One proton and three neutrons in the 0d5/2 shell with an attraction in J = 4 pairs alone: bounds on the lowest I = 4, T = 1 level

One proton and three neutrons occupy one j = 5/2 orbit, a finite basis of 12 states. In MeV,
H = −n₄,
where n_J counts the pairs of angular momentum J = 0, …, 5 (isospin 1 for even J, 0 for odd). The lowest level thus has as many J = 4 pairs as its quantum numbers permit. Bound E, the lowest of the two levels with total spin I = 4 and isospin T = 1.

After allowing for any numerical error, bounds are rounded outwards (lower ones down, upper ones up). Gaps and percentages come from the printed numbers.

⟨H⟩ depends only on the mean n_J ≥ 0, so minimizing it under any conditions that every state obeys bounds E from below. There are 4·3/2 = 6 pairs, so E ≥ 6·(−1) = −6. Written as a sum over pairs, T² fixes Y = n₀ + n₂ + n₄ at T(T + 1)/2 + 3·4·2/8 = 4. Likewise I² fixes X = 2 n₁ + 6 n₂ + 12 n₃ + 20 n₄ + 30 n₅ at I(I + 1) + 4·2·j(j + 1) = 20 + 70 = 90. These sum rules give −4.00, at n₁ = 7/5, n₃ = 3/5 and n₄ = 4.

The square of the rank-k multipole operator (k = 2, …, 5) can't be negative. Recoupled into pairs, it is G_k = 4 + 2 Σ R_k(J) n_J ≥ 0, with R_k(J) = −6(−1)^J{5/2 5/2 J; 5/2 5/2 k} (a 6j symbol). The isovector one (k ≥ 1) is G′_k = 12 + 2 (Σ_(J even) − 3 Σ_(J odd)) R_k(J) n_J ≥ 0. The SO(5) quasi-spin Casimir gives n₀ = [(4 − v)(14 − v)/4 + t(t + 1) − 2]/6 at seniority v and reduced isospin t. State counting allows (v, t) = (2, 1) and (4, 1), with n₀ = 1 and 0, so n₀ ≤ 1.

Of these 10 inequalities the minimum violates one. Each step imposes the violated one that raises the bound most.
1. G₃ = 4 − (210 n₀ + 66 n₁ − 87 n₂ − 79 n₃ + 95 n₄ − 25 n₅)/105 is −1/21 there. Imposing G₃ ≥ 0 gives E ≥ −3.99, at n₁ = 76/55, n₂ = 1/77, n₃ = 34/55 and n₄ = 307/77.
Now all 10 hold. The linear program's multipliers give a certificate, in which no term after the first is negative in this sector. Using Σ n_J = 6,
H = −307/77 + (6/11) n₀ + (9/11) n₅ + (3/11) G₃ − (19/77) (Y − 4) − (29/770) (X − 90) ≥ −307/77.
Leaving out one group at a time, the linear program falls to −4.00 without the odd-rank G_k, and can spare seniority, the G′_k or the even-rank G_k.

Trial states in this sector bound E from above. One of greatest G₂, with n_J ≈ 0.78, 0.49, 1.39, 0.07, 1.83, 1.44, gives E ≤ −1.82. The best I = 4, T = 1 vector in 7 determinants (20 ms), with n_J ≈ 0.89, 0.22, 0.86, 0.77, 2.25, 1.00, gives E ≤ −2.25. The best vector's excess of 1.74 MeV over −3.99 comes from the certificate's terms (multiplier times value in the unrounded state), led by (9/11)·1.00 for n₅ (47%), (6/11)·0.889 for n₀ (28%) and (3/11)·1.57 for G₃ (25%).

For O of the form a†a†a† (T1) or a†a†a (T2), the three-body terms of O†O + OO† ≥ 0 cancel, which leaves 25 matrix conditions on the n_J, of size ≤ 6. Step 1 violates five, above all T2 at rank 1/2 and isospin 1/2. That one implies −109 n₀ − 49 n₁ + 207 n₂ + 176 n₃ − 65 n₄ + 54 n₅ ≥ 0, where step 1 has −215, and this cut alone gives −3.63. With all 25, a minimum (uncertified) has n_J ≈ 0.00, 0.83, 0.55, 1.06, 3.45, 0.11.
conditions | E ≥ | gap | time
sum rules | −4.00 | 175% | <1 ms
linear program | −3.99 | 174% | <1 ms
+ T1 | −3.99 | 174% | 10 ms
+ T2 | −3.46 | 121% | 30 ms
Gaps to the upper bound are shares of the 1 MeV spread of the pair energies. So −3.46 ≤ E ≤ −2.25 MeV, with the lower bound from the T2 row, whose own certificate isn't printed.

For 4 nucleons and I = 4, each isospin has its own value of Y, and so its own two lower bounds and upper bound:
T | levels | linear program | + T1, T2 | E ≤
0 | 3 | −3.00 | −2.96 | −2.18
1 | 2 | −3.99 | −3.46 | −2.25
2 | 1 | −4.00 | −4.00 | −3.99
This proves that T = 2 lies lowest, by at least 0.53 MeV.